An exciton in an anisotropic sheet

The reduced masses along x and y are 1 and 5. In effective atomic units H = ½p_x² + 0.1p_y² − 1/r. Enclose E, the lowest level with even parity under x → −x and even parity under y → −y, in the 2D continuum.

Bounds are rounded outwards (lower ones down, upper ones up), and each ε up to which W ≥ 0 is proved is rounded down. Gaps and percentages come from the printed numbers.

Lowering every inverse mass to 0.2 leaves a Coulomb level with n = 1/2, so E ≥ −1/(2·0.2·0.5²) ≥ −10.000. From above, the trial function e^(−λr) with n, abs(m) = 1/2, 0 has ⟨H⟩ = 0.3λ² − 2λ, and λ = 3.3 gives E ≤ −3.333.

To prove E ≥ ε, show that H − ε has no negative eigenvalue. For a share t of the kinetic energy, write H − ε = [t(p² + λ²)/2 − 1/r] + W. The bracket is diagonal in the Sturmians, which are Coulomb functions with the common exponent λ and ⟨1/r⟩ = 1. Its entries are tλn − 1, with n = radial nodes + |m| + ½, so only the first few are negative. W is a sum of squares ‖Xψ‖². Projecting each Xψ on a few Sturmians can only lower it, and leaves a finite matrix (Bazley–Fox).

Take t = 0.2, λ = 6.8 and ε = −4.625, so that W = 0.4p_x² + 0.001. Drop the last term, which is positive. Let c₁ to c₁₂ be ψ's coefficients on (n, abs(m)) = (1/2, 0), (3/2, 0), (5/2, 0), (5/2, 2), (7/2, 0), (7/2, 2), (9/2, 0), (9/2, 2), (9/2, 4), (11/2, 0), (11/2, 2), (11/2, 4). The bracket is nonnegative on all others, and on these it gives
  −0.32c₁² + 1.04c₂² + 2.4c₃² + 2.4c₄² + 3.76c₅² + 3.76c₆² + 5.12c₇² + 5.12c₈² + 5.12c₉² + 6.48c₁₀² + 6.48c₁₁² + 6.48c₁₂².
Projected on n ≤ 9/2, the term in p_x² adds
  0.6347(c₁ + (6/7)c₂ − (5/14)c₃ − (25√3/28)c₄ − (1/2)c₅ − (√15/4)c₆ − (9/14)c₇ − (9√5/28)c₈ − (5/14)c₁₀ − (√105/28)c₁₁)²
  + 1.166(c₂ + (3/4)c₃ + (√3/8)c₄ − (7/12)c₅ − (7√15/24)c₆ − (3/4)c₇ − (3√5/8)c₈ − (5/12)c₁₀ − (√105/24)c₁₁)²
  + 1.530(c₃ + (√3/6)c₄ + (5/9)c₅ + (√15/18)c₆ − c₇ − (√5/2)c₈ − (5/9)c₁₀ − (√105/18)c₁₁)²
  + 1.639(c₄ + (7√5/45)c₆ − (√15/15)c₈ − (2√105/15)c₉ − (√35/45)c₁₁ − (2√105/45)c₁₂)²
  + 1.511(c₅ + (√15/10)c₆ − c₁₀ − (√105/10)c₁₁)²
  + 1.587(c₆ − (√7/7)c₁₁ − (2√21/7)c₁₂)².
The sum has the diagonal 0.315, 2.67, 4.67, 5.74, 6.30, 7.93, 7.57, 8.29, 8.18, 8.75, 9.11, 9.54. Eliminating c₁₂ down to c₁ gives the pivots 9.54, 9.03, 8.15, 8.07, 7.82, 6.52, 7.03, 5.40, 4.92, 3.55, 1.84, 0.017. With no negative pivots, E ≥ −4.625.

Now every square is projected on n ≤ N + 1 and abs(m) ≤ max abs(m) + 1. The upper bound is Rayleigh–Ritz's on n ≤ N, with its own λ, and both are checked in interval arithmetic.
N | max abs(m) | functions | λ | t | lower | upper | gap/binding | seconds, given λ
1/2 | 0 | 1 | 7 | 0.2 | −5.4 | −3.32 | 0.50 | 0.03
3/2 | 1 | 2 | 7 | 0.19 | −5.19 | −3.33 | 0.44 | 0.03
5/2 | 2 | 4 | 7 | 0.18 | −4.64 | −4.00 | 0.15 | 0.03
9/2 | 4 | 9 | 7 | 0.17 | −4.42 | −4.146 | 0.065 | 0.03
13/2 | 6 | 16 | 7 | 0.17 | −4.32 | −4.180 | 0.033 | 0.03
19/2 | 9 | 30 | 7 | 0.17 | −4.261 | −4.1906 | 0.017 | 0.02
27/2 | 10 | 54 | 7 | 0.17 | −4.232 | −4.1958 | 0.0086 | 0.02
39/2 | 12 | 98 | 7 | 0.17 | −4.215 | −4.1974 | 0.0042 | 0.03
55/2 | 15 | 168 | 7 | 0.17 | −4.2070 | −4.1979 | 0.0022 | 0.06
79/2 | 19 | 310 | 7 | 0.17 | −4.2026 | −4.1981 | 0.0011 | 0.1
111/2 | 24 | 572 | 7 | 0.17 | −4.2005 | −4.1981 | 5.7e-4 | 0.4
The binding energy obeys 4.1981 ≤ −E ≤ 4.2005, and relative gaps use its lower end. The earlier lower bounds fall short of the best upper one by 138% (heaviest mass) and 10% (the worked projection).

At N = 79/2 and ε = −4.2026, W = 0.415p_x² + 0.015p_y² + 0.0376. Without the term in p_x², the bound is −10.9; without p_y², the bound is −4.50.

Keeping only the lowest angular momenta, at N = 79/2 and the same λ, with t searched afresh:
max abs(m) | its weight in ψ at N = 111/2 (uncertified) | lower | upper
0 | 0.9204 | −4.61 | −3.33
2 | 0.0737 | −4.250 | −4.08
4 | 0.0053 | −4.2078 | −4.185
6 | 4.6e-4 | −4.2032 | −4.1965
8 | 4.4e-5 | −4.2027 | −4.1979

At N = 79/2 and λ = 7, a small t leaves more Sturmians with tλn < 1, and a large t makes W ≥ 0 fail sooner:
t | 1/(tλ) | W ≥ 0 is proved up to ε = | lower
0.02 | 7.14 | −0.490 | −4.265
0.04 | 3.57 | −0.980 | −4.225
0.09 | 1.59 | −2.205 | −4.2082
0.17 | 0.840 | −4.165 | −4.2026
0.18 | 0.794 | −4.410 | −4.411

The best Ritz function's moments (uncertified), with the first trial's in brackets, are ⟨1/r⟩ ≈ 8.40 (6.60), ⟨x²⟩ ≈ 0.0798 (0.0689), ⟨y²⟩ ≈ 0.0203 (0.0689), ⟨p_x²⟩ ≈ 4.85 (5.45) and ⟨p_y²⟩ ≈ 17.7 (5.45).

Other levels, bounded the same way:
sector | level | lower | upper | level − E ≥ | ≤
even in x, odd in y | 1 | −0.6836 | −0.6835 | 3.5145 | 3.5170
odd in x, even in y | 1 | −0.3087 | −0.3085 | 3.8894 | 3.8920
odd in x, odd in y | 1 | −0.1586 | −0.1585 | 4.0395 | 4.0420

Varying the mass along y:
mass along y | binding at least | at most
1.5 | 2.4395 | 2.4400
3.5 | 3.6004 | 3.6023
5 | 4.1981 | 4.2005
7 | 4.8265 | 4.8310